Is there a complete gap above band 1 of a rectangular lattice with plane group pm?

An atom in the infinite continuum has H = −∇² + V with

V = 0.5 cos x + 0.4 sin y + 0.3 cos x cos y.

The coordinates are the phases bᵢ·r of the cell's reciprocal basis, so ∇² = ∂x² + 1.5∂y², with energies in units of ħ²b₁²/2m. Reciprocal vectors G = (h, j) have integer entries, and |G|² = h² + 1.5j². Bound Δ = min E₂(k) − max E₁(k), over the whole Brillouin zone of the primitive cell.

Bounds are rounded outwards (lower ones down, upper ones up), and squared distances are rounded up. Percentages and bounds on Δ come from the printed numbers, unless marked “before rounding” or “by slope”.

Term by term V ≥ −(0.5×1 + 0.4×1 + 0.3×1) = −1.2, and subdividing the cell proves V ≥ v = −1.01. Treated as separate oscillators (uncertified), the wells give Δ ≈ 1.2.

well at (in units of π) | per primitive cell | V | curvatures κ | quanta √(2κ) | lowest level
(1, 1.70) | 1 | −1.00 | 0.680, 0.750 | 1.17, 1.22 | 0.20

Symmetry and time reversal leave 1/4 of the zone, a quadrilateral with corners Γ = (0, 0), X = (1/2, 0), Y = (0, 1/2) and S = (1/2, 1/2), where |k|² ≤ 5/8. Plane waves up to a cutoff give upper bounds. On the rest H(k) ≥ d(G) = (|G| − |k|max)² − 1.01. If every d exceeds 1, subtracting Σ V|G⟩⟨G|V/(d − 1) over them (Schur) gives a lower matrix, whose levels below 1 are lower bounds at every k. Where a coarse search puts the edges, the two matrices give:

G² up to | waves | least d | E₁ at S | E₂ at X
4 | 11 | (√5.5 − 0.791)² − 1.01 ≈ 1.4 | [0.028, 0.128] | [0.385, 0.409]
9 | 23 | (√10 − 0.791)² − 1.01 ≈ 4.6 | [0.11037, 0.11113] | [0.40539, 0.40553]
17.5 | 51 | (√22 − 0.791)² − 1.01 ≈ 14.2 | [0.110641, 0.110642] | [0.405460, 0.405461]

With 51 waves, the symmetry points and corners show that Δ ≤ 0.406 − 0.11 = 0.296:

k | levels for V = 0 | E₁ | E₂
Γ | 0, 1 (×2) | [−0.177, −0.176] | [0.924, 0.925]
X | 1/4 (×2) | [−0.092, −0.091] | [0.405, 0.406]
Y | 3/8 (×2) | [0.031, 0.032] | [0.442, 0.443]
S | 5/8 (×4) | [0.110, 0.111] | [0.546, 0.547]

In between, use that H(k) − |k|² is affine in k. Cut the domain into six cells and freeze the lowest state of each centre. Its energy is at least E₁ and convex in k, so the corners prove E₁ ≤ 0.201:

corners | top Ritz value there
Γ, Y, (1/4, 1/4) | −0.148, 0.144, −0.049
Γ, X, (1/4, 1/4) | −0.139, −0.011, −0.053
(1/4, 1/4), Y, (1/4, 1/2) | 0.000, 0.074, 0.101
(1/4, 1/4), (1/4, 1/2), S | 0.005, 0.103, 0.185
(1/4, 1/4), X, (1/2, 1/4) | −0.020, −0.070, 0.002
(1/4, 1/4), (1/2, 1/4), S | −0.014, 0.006, 0.201

For E₂, cut the domain afresh, and in each cell add to the lower matrix a large multiple of the projector on the centre's lowest state. That has rank one, so the least eigenvalue μ is still at most E₂. For any point c, μ − |k − c|² is concave in k, so its least value at the corners bounds the whole cell. With rounded entries this gives E₂ ≥ 0.336:

corners | μ there | c | squared distance to c | least difference
Γ, Y, (1/4, 1/4) | 0.922, 0.336, 0.630 | Y | 0.375, 0, 0.157 | 0.336
Γ, (1/4, 0), (1/4, 1/4) | 0.913, 0.568, 0.635 | (0.25, 0.04) | 0.065, 0.003, 0.067 | 0.565
(1/4, 0), X, (1/4, 1/4) | 0.565, 0.361, 0.634 | X | 0.063, 0, 0.157 | 0.361
(1/4, 1/4), Y, S | 0.633, 0.413, 0.488 | (0.18, 0.5) | 0.099, 0.033, 0.103 | 0.380
(1/4, 1/4), X, (1/2, 1/4) | 0.604, 0.392, 0.469 | (0.5, 0.02) | 0.142, 0.001, 0.080 | 0.389
(1/4, 1/4), (1/2, 1/4), S | 0.600, 0.469, 0.466 | (0.5, 0.38) | 0.088, 0.026, 0.022 | 0.443

Conversely, E₁ ≥ 0.11064145 at S and E₂ ≤ 0.40546096 at X, so Δ ≤ 0.29481951. The slack is the distance to that, as a share of its size. Now bisect the worst cell repeatedly, each half keeping its parent's bound if that is better. Here the corner values and distances aren't rounded. For comparison, the last column uses only that √(E + 1.01) has slope at most 1 in k, with at least as many cells.

cells | max E₁ ≤ | min E₂ ≥ | Δ ≥ | slack | time | Δ ≥, by slope
2 + 2 | 0.300 | 0.285 | −0.015 | 105% | 13 ms | −1.416
6 + 6 | 0.201 | 0.336 | 0.135 | 54% | 54 ms | −0.641
24 + 24 | 0.1119 | 0.4052 | 0.2933 | 0.52% | 0.2 s | −0.116
100 + 100 | 0.11064152 | 0.40546095 | 0.29481943 | 2.7×10⁻⁵% | 0.9 s | 0.179

So 0.29481943 ≤ Δ ≤ 0.29481951, and the gap is complete. Before rounding, the cutoff's uncertainty in the two levels behind the upper bound makes up nearly all of this interval. Discarding the cells whose bounds rule them out puts the maximum within 0.00098 of S and the minimum within 0.00015 of X, up to symmetry, so the gap is indirect. The oscillator estimate is about 4.1 times the gap.

The same proof at other depths gives:

V scaled by | max E₁ | min E₂ | Δ
0.25 | [0.505, 0.506] | [0.306, 0.307] | [−0.200, −0.198]
0.5 | [0.379, 0.380] | [0.351, 0.352] | [−0.029, −0.027]
0.75 | [0.247, 0.249] | [0.384, 0.385] | [0.135, 0.138]
1 | [0.11064145, 0.11064152] | [0.40546095, 0.40546096] | [0.29481943, 0.29481951]

The gap opens between 0.5 and 0.75 times this depth.